Density-matrix bounds for HPS⁺ as S–P–H bends, (7e, 7o)

The model geometry is Cs, with these bond lengths in Å: P–S 1.92; P–H 1.45. Angle: H–P–S 98°. From there the angle S–P–H is set to θ = 75°, 90°, 105°, 120°, 135°, 150°, 165° and 180°. At each point H is the Coulomb Hamiltonian of 7 electrons in the 7 natural orbitals of a ²A′ CASSCF/def2-SVP solution, with 12 inner orbitals (9 a′, 3 a″) kept full. This finite model is defined by its integrals in double precision, and its lower bounds say nothing about the continuum.

Orbitals at 105° (Cs labels; main atomic weights):
1 (a′): σ(P–S); S 3p 45%, P 3s 34%
2 (a′): σ(P–H); P 3p 40%, H 1s 36%
3 (a′): on P; P 3p 50%, P 3s 33%
4 (a′): on S; S 3p 84%
5 (a″): π*(P–S); P 3p 62%, S 3p 16%, non-valence 22%
6 (a′): σ*(P–H); P 3p 47%, H 1s 40%
7 (a′): σ*(P–S); P 3p 37%, S 3p 28%

E(θ) is H's lowest doublet eigenvalue, in millihartree (mEh) from −738.279 hartree. The correlation energy will mean its depth below Φ, the high-spin determinant of these orbitals with most weight in that state. How do the lower bounds hold up along this path, and what do they prove about its shape?

Energy bounds are rounded outwards (lower ones down, upper ones up). The gaps and percentages that follow come from the printed numbers.

⟨H⟩ is linear in the one- and two-electron density matrices (the moments), so its minimum under conditions that every state obeys is a lower bound, here certified in interval arithmetic. The minimizing moments are called the optimum. With annihilators a, occupations n = a†a and their total N, ⟨B†B⟩ ≥ 0 for any linear combination B of monomials aa (D), a†a† (Q) or a†a (G). For aaa (T1) or a†aa (T2), the three-electron terms cancel in ⟨B†B + BB†⟩ ≥ 0. With S_z = S = 1/2, the sum rules are ⟨X(N↑ − 4)⟩ = ⟨X(N↓ − 3)⟩ = ⟨XS₊⟩ = 0 for X = 1 or a†a.

Full CI gives the trial state Ψ (²A′), which is numerically exact, so the gaps below are the lower bounds' own slack.
θ | natural occupations | weight of Φ | correlation energy | E ≤
75° | 1.99 1.97 1.95 1.00 0.04 0.03 0.02 | 0.95 | 50.2 | −40.467
90° | 1.99 1.97 1.95 1.00 0.04 0.03 0.02 | 0.95 | 49.9 | −51.162
105° | 1.99 1.97 1.95 1.00 0.04 0.03 0.02 | 0.95 | 51.2 | −50.822
120° | 1.99 1.97 1.95 1.00 0.03 0.03 0.03 | 0.95 | 53.8 | −42.006
135° | 1.98 1.97 1.95 1.01 0.04 0.03 0.03 | 0.94 | 56.4 | −27.589
150° | 1.98 1.96 1.96 1.01 0.05 0.02 0.02 | 0.94 | 56.1 | −9.878
165° | 1.98 1.97 1.95 1.01 0.06 0.02 0.02 | 0.94 | 54.5 | 11.110
180° | 1.98 1.97 1.95 1.01 0.06 0.01 0.01 | 0.95 | 50.2 | 29.507

Lower bounds, with each gap as a share of the correlation energy:
θ | DQ | DQG | DQG+T1 | DQG+T1+T2
75° | −175.6 (269%) | −47.70 (14%) | −42.213 (3.5%) | −40.551 (0.17%)
90° | −163.1 (224%) | −58.69 (15%) | −53.17 (4.0%) | −51.252 (0.18%)
105° | −163.6 (220%) | −59.38 (17%) | −53.30 (4.8%) | −50.939 (0.23%)
120° | −165.2 (229%) | −51.63 (18%) | −45.01 (5.6%) | −42.164 (0.29%)
135° | −162.8 (240%) | −38.03 (19%) | −31.12 (6.3%) | −27.795 (0.37%)
150° | −152.9 (255%) | −20.75 (19%) | −13.77 (6.9%) | −10.115 (0.42%)
165° | −134.5 (267%) | 0.54 (19%) | 7.26 (7.1%) | 10.880 (0.42%)
180° | −80.3 (219%) | 22.12 (15%) | 27.12 (4.8%) | 29.367 (0.28%)
mean seconds | 0.4 | 0.7 | 1.3 | 9.6

Next is the DQG optimum, uncertified. An eigenvalue is the least value of a condition's mean square over B with coefficients of norm 1 (– if above −10⁻⁵).
θ | DQG gap | largest difference from Ψ's occupations | T1 eigenvalue | T2 eigenvalue | gap closed by T1
75° | 7.233 | 0.0093 | −0.0080 | −0.011 | 76%
90° | 7.528 | 0.010 | −0.0076 | −0.011 | 73%
105° | 8.558 | 0.012 | −0.0080 | −0.012 | 71%
120° | 9.624 | 0.015 | −0.0086 | −0.013 | 69%
135° | 10.441 | 0.018 | −0.0088 | −0.015 | 66%
150° | 10.872 | 0.019 | −0.0089 | −0.017 | 64%
165° | 10.57 | 0.016 | −0.011 | −0.019 | 64%
180° | 7.387 | 0.012 | −0.0074 | −0.012 | 68%

At 105°, Ψ has the leading weights |2221000⟩ 0.950, |2201200⟩ 0.013, |2021020⟩ 0.0047 (digits are occupations of that point's natural orbitals, in order). The DQG optimum violates T1, for example on orbitals 1 [σ(P–S)], 2 [σ(P–H)], 3 [on P] and 7 [σ*(P–S)]. Take B₁ = a₇↑a₃↑a₁↑ and B₂ = a₇↑a₂↑a₁↑ (braces are anticommutators).
rounded mean of | Ψ | DQG
{B₁†, B₁} = n₁↑n₃↑n₇↑ + (1−n₁↑)(1−n₃↑)(1−n₇↑) = 1 − n₁↑ − n₃↑ − n₇↑ + n₁↑n₃↑ + n₁↑n₇↑ + n₃↑n₇↑ | 0.0044 | 0.0035
{B₂†, B₂} = n₁↑n₂↑n₇↑ + (1−n₁↑)(1−n₂↑)(1−n₇↑) | 0.0035 | −0.0003
{B₁†, B₂} = [n₁↑n₇↑ − (1−n₁↑)(1−n₇↑)]a†₃↑a₂↑ = −(1 − n₁↑ − n₇↑)a†₃↑a₂↑ | 0.0019 | 0.0025
The last column's −0.0003 for B₂ is already impossible, and the cross term makes it worse. For B = B₁ − B₂, ⟨B†B + BB†⟩ = 0.0035 − 0.0003 − 2×0.0025 = −0.0018, against 0.0041 in Ψ. Alone, this 2×2 block gives E ≥ −59.35, closing 0.4% of the gap.

That optimum also violates T2, for example on orbitals 3 [on P], 4 [on S], 6 [σ*(P–H)] and 7 [σ*(P–S)]. Take B₁ = a†₄↑a₆↓a₄↓, B₂ = a†₇↑a₆↓a₃↓ and B₃ = a†₆↑a₆↓a₃↓.
rounded mean of | Ψ | DQG
{B₁†, B₁} = (1−n₄↑)n₄↓n₆↓ + n₄↑(1−n₄↓)(1−n₆↓) = n₄↑ − n₄↑n₄↓ − n₄↑n₆↓ + n₄↓n₆↓ | 0.9730 | 0.9686
{B₂†, B₂} = n₃↓n₆↓(1−n₇↑) + (1−n₃↓)(1−n₆↓)n₇↑ | 0.0104 | 0.0054
{B₃†, B₃} = n₃↓(1−n₆↑)n₆↓ + (1−n₃↓)n₆↑(1−n₆↓) | 0.0044 | 0.0027
{B₁†, B₂} = −[n₆↓ + (1−n₆↓)]a†₄↓a†₇↑a₄↑a₃↓ = −a†₄↓a†₇↑a₄↑a₃↓ | 0.0062 | 0.0141
{B₁†, B₃} = −[n₆↓ + (1−n₆↓)]a†₄↓a†₆↑a₄↑a₃↓ = −a†₄↓a†₆↑a₄↑a₃↓ | −0.0326 | −0.0420
{B₂†, B₃} = −[n₃↓n₆↓ − (1−n₃↓)(1−n₆↓)]a†₆↑a₇↑ = (1 − n₃↓ − n₆↓)a†₆↑a₇↑ | 0.0035 | 0.0042
For B = B₁ − 8B₂ + 12B₃, the last column gives ⟨B†B + BB†⟩ = 0.9686 + 64×0.0054 + 144×0.0027 − 16×0.0141 − 24×0.0420 − 192×0.0042 = −0.3370, against 0.7186 in Ψ. Alone, this 3×3 block gives E ≥ −59.35, closing 0.4% of the gap.

At 150°, where the DQG gap is largest in mEh, Ψ has the leading weights |2221000⟩ 0.943, |2112100⟩ 0.0047, |2202100⟩ 0.0042. The DQG optimum violates T1, for example on orbitals 1, 2 [σ(P–S, P–H)], 5 [σ*(P–S, P–H)] and 7 [π*(P–S)]. Take B₁ = a₇↓a₅↑a₂↓ and B₂ = a₇↓a₅↑a₁↓.
rounded mean of | Ψ | DQG
{B₁†, B₁} = n₂↓n₅↑n₇↓ + (1−n₂↓)(1−n₅↑)(1−n₇↓) = 1 − n₂↓ − n₅↑ − n₇↓ + n₂↓n₅↑ + n₂↓n₇↓ + n₅↑n₇↓ | 0.0110 | 0.0104
{B₂†, B₂} = n₁↓n₅↑n₇↓ + (1−n₁↓)(1−n₅↑)(1−n₇↓) | 0.0032 | −0.0008
{B₁†, B₂} = [n₅↑n₇↓ − (1−n₅↑)(1−n₇↓)]a†₂↓a₁↓ = −(1 − n₅↑ − n₇↓)a†₂↓a₁↓ | −0.0021 | −0.0056
The last column's −0.0008 for B₂ is already impossible, and the cross term makes it worse. For B = B₁ + 2B₂, ⟨B†B + BB†⟩ = 0.0104 − 4×0.0008 − 4×0.0056 = −0.0152, against 0.0154 in Ψ. Alone, this 2×2 block gives E ≥ −20.71, closing 0.4% of the gap.

That optimum also violates T2, for example on orbitals 1, 2 [σ(P–S, P–H)], 4 [in-plane π*(P–S)] and 5 [σ*(P–S, P–H)]. Take B₁ = a†₄↑a₅↑a₂↓ and B₂ = a†₄↑a₅↑a₁↓.
rounded mean of | Ψ | DQG
{B₁†, B₁} = n₂↓(1−n₄↑)n₅↑ + (1−n₂↓)n₄↑(1−n₅↑) = n₄↑ − n₂↓n₄↑ + n₂↓n₅↑ − n₄↑n₅↑ | 0.0101 | 0.0083
{B₂†, B₂} = n₁↓(1−n₄↑)n₅↑ + (1−n₁↓)n₄↑(1−n₅↑) | 0.0087 | 0.0023
{B₁†, B₂} = [(1−n₄↑)n₅↑ − n₄↑(1−n₅↑)]a†₂↓a₁↓ = −(n₄↑ − n₅↑)a†₂↓a₁↓ | −0.0032 | −0.0076
In the last column the cross term's size exceeds the Cauchy–Schwarz limit √(0.0083×0.0023) = 0.0044. For B = B₁ + B₂, ⟨B†B + BB†⟩ = 0.0083 + 0.0023 − 2×0.0076 = −0.0046, against 0.0124 in Ψ. Alone, this 2×2 block gives E ≥ −20.72, closing 0.3% of the gap.

At 180°, Ψ has the leading weights |2221000⟩ 0.949, |2201200⟩ 0.011, |1212100⟩ 0.0077. The DQG optimum violates T1, for example on orbitals 1 [π(P–S)], 4 [π*(P–S)] and 5 [σ*(P–S, P–H)]. Take B₁ = a₅↓a₅↑a₄↓ and B₂ = a₄↓a₄↑a₁↓.
rounded mean of | Ψ | DQG
{B₁†, B₁} = n₄↓n₅↑n₅↓ + (1−n₄↓)(1−n₅↑)(1−n₅↓) = 1 − n₄↓ − n₅↑ − n₅↓ + n₄↓n₅↑ + n₄↓n₅↓ + n₅↑n₅↓ | 0.955 | 0.952
{B₂†, B₂} = n₁↓n₄↑n₄↓ + (1−n₁↓)(1−n₄↑)(1−n₄↓) | 0.003 | −0.001
{B₁†, B₂} = [n₄↓ + (1−n₄↓)]a†₅↑a†₅↓a₄↑a₁↓ = a†₅↑a†₅↓a₄↑a₁↓ | 0.045 | 0.060
The last column's −0.001 for B₂ is already impossible, and the cross term makes it worse. For B = B₁ − 10B₂, ⟨B†B + BB†⟩ = 0.952 − 100×0.001 − 20×0.060 = −0.348, against 0.355 in Ψ. Alone, this 2×2 block, the better of two tried, gives E ≥ 22.28, closing 2.2% of the gap.

One point's lower bound and another's upper bound enclose E(180°) − E(90°), which the trial energies put at 80.669.
conditions | at least | at most | width over that
DQG | 22.12 − (−51.162) = 73.282 | 29.507 − (−58.69) = 88.197 | 18%
DQG+T1 | 27.12 − (−51.162) = 78.282 | 29.507 − (−53.17) = 82.677 | 5.4%
DQG+T1+T2 | 29.367 − (−51.162) = 80.529 | 29.507 − (−51.252) = 80.759 | 0.29%
DQG+T1+T2 proves that 90° is the lowest of these points in this orbital space, whereas DQG+T1 cannot rule out 105°.